24 particles with the logarithmic repulsion −ln r in a periodic 2D cell

24 identical classical particles lie in a periodic cell of area 24, which is a square. They and their images interact by v(r) = −ln r, in a uniform neutralizing background. Enclose e₀, the least value of the energy per particle e.

Bounds, including those on the frustration, are rounded outwards (lower ones down, upper ones up). Gaps come from the printed bounds.

The edges are 4.899, 4.899, and the wave exp(2πik·x) with indices (n₁ n₂) has k² = q/24, where q = n₁² + n₂². Take Ewald's split v = s + w with s = ½E₁(πr²), and let a hat denote the Fourier transform. Then e = b + ½ Σ s(r) + ½ Σ m ŵ(k). The first sum is over a particle's partners and images, averaged over particles, and the second over k ≠ 0, with m = |Σ exp(2πik·x)|²/576. The constant is b = [−ŝ(0) − w(0)]/2 = −0.680486. Both sums are nonnegative, so e₀ ≥ −0.6805.

A Bravais lattice fits if its reciprocal basis has integer indices with determinant ±24. The best found are:
basis | q | first three r (partners) | ½ Σ s | ½ Σ m ŵ | e, at most
(1 5) (5 1) | 26, 26 | 1.041 (4), 1.155 (2), 1.732 (2) | 0.009367 | 0.011588 | −0.65953
(3 4) (3 −4) | 25, 25 | 1.021 (4), 1.225 (2), 1.633 (2) | 0.01007 | 0.01255 | −0.65786
(2 4) (4 −4) | 20, 32 | 0.913 (2), 1.155 (2), 1.225 (2) | 0.01299 | 0.01671 | −0.65078
(2 −4) (5 2) | 20, 29 | 0.913 (2), 1.099 (2), 1.369 (2) | 0.01336 | 0.01720 | −0.6499
None of 304 numerical descents beats the first.

Following Delsarte and Yudin, move a function g(x) = Σ g_k cos(2πk·x)/24 from the first sum to the second. Both stay nonnegative if g lies below s summed over images and g_k ≥ −ŵ(k), and the bound rises by [g₀ − g(0)]/2. Linear programs find g, and Taylor bounds on boxes prove the inequality. Gaps are relative to the 0.0210 between b and the upper bound. Unused waves have g_k = 0, so their ½ Σ m ŵ is dropped, which is listed for the best trial on the same scale. The relaxed (dual) optimum can give an unused wave an impossible m ≤ −0.002, and the first with k² < 5.5 is named.
q up to | waves | lower bound | gap | dropped | violated | seconds
8 | 24 | −0.6784 | 90% | 55% | m(3 0) = −0.61 | 0.05
16 | 48 | −0.6730 | 64% | 55% | m(4 1) = −0.21 | 0.2
26 | 88 | −0.66809 | 41% | 8.6% | m(6 0) = −0.13 | 0.2
53 | 176 | −0.66022 | 3.3% | under 0.1% | m(7 3) = −0.014 | 0.2
80 | 248 | −0.65999 | 2.2% | under 0.1% | m(9 0) = −0.088 | 0.4
117 | 372 | −0.65998 | 2.1% | under 0.1% | m(11 0) = −0.0089 | 0.4
So −0.65998 ≤ e₀ ≤ −0.65953.

Some waves of the best certificate, with m averaged over those related by symmetry (uncertified; 0 means zero within the solvers' tolerance):
indices | number | q | k | ŵ | ŵ + g_k | m, relaxed | m, trial
(1 0) | 4 | 1 | 0.204 | 3.35 | 3.36 | 0 | 0
(1 1) | 4 | 2 | 0.289 | 1.47 | 1.47 | 0 | 0
(2 0) | 4 | 4 | 0.408 | 0.566 | 0.559 | 0 | 0
(3 0) | 4 | 9 | 0.612 | 0.131 | 0.116 | 0 | 0
(3 1) | 8 | 10 | 0.645 | 0.103 | 0.0887 | 0 | 0
(3 2) | 8 | 13 | 0.736 | 0.0536 | 0.0398 | 0 | 0
(4 0) | 4 | 16 | 0.816 | 0.0294 | 0.0164 | 0 | 0
(4 1) | 8 | 17 | 0.842 | 0.0243 | 0.0124 | 0 | 0
(3 3) | 4 | 18 | 0.866 | 0.0201 | 0.00900 | 0 | 0
(4 2) | 8 | 20 | 0.913 | 0.0139 | 0.00461 | 0 | 0
(4 3) | 8 | 25 | 1.021 | 0.00579 | 0 | 0.090 | 0
(5 0) | 4 | 25 | 1.021 | 0.00579 | 0 | 0.020 | 0
(5 1) | 8 | 26 | 1.041 | 0.00489 | 0 | 0.27 | 0.50
(5 2) | 8 | 29 | 1.099 | 0.00296 | 0 | 0.22 | 0
(4 4) | 4 | 32 | 1.155 | 0.00181 | 0 | 0.30 | 0.50
(5 3) | 8 | 34 | 1.190 | 0.00131 | 0.00037 | 0 | 0
(6 0) | 4 | 36 | 1.225 | 0.000953 | 0 | 0.055 | 0
(6 1) | 8 | 37 | 1.242 | 0.000814 | 0.00024 | 0 | 0
(6 2) | 8 | 40 | 1.291 | 0.000508 | 0.00064 | 0 | 0
(5 4) | 8 | 41 | 1.307 | 0.000435 | 0.0011 | 0 | 0
(6 6) | 4 | 72 | 1.732 | 4.28×10⁻⁶ | 0.00018 | 0 | 0.50
Over all waves, and from unrounded values, the trial's ½ Σ (ŵ + g_k) m is 40% of the gap, with 40% from (6 6), and its pairs' s − g is the rest.

The infinite triangular crystal has e = −0.660559. This cell provably frustrates it, by between 0.00057 and 0.0011 per particle.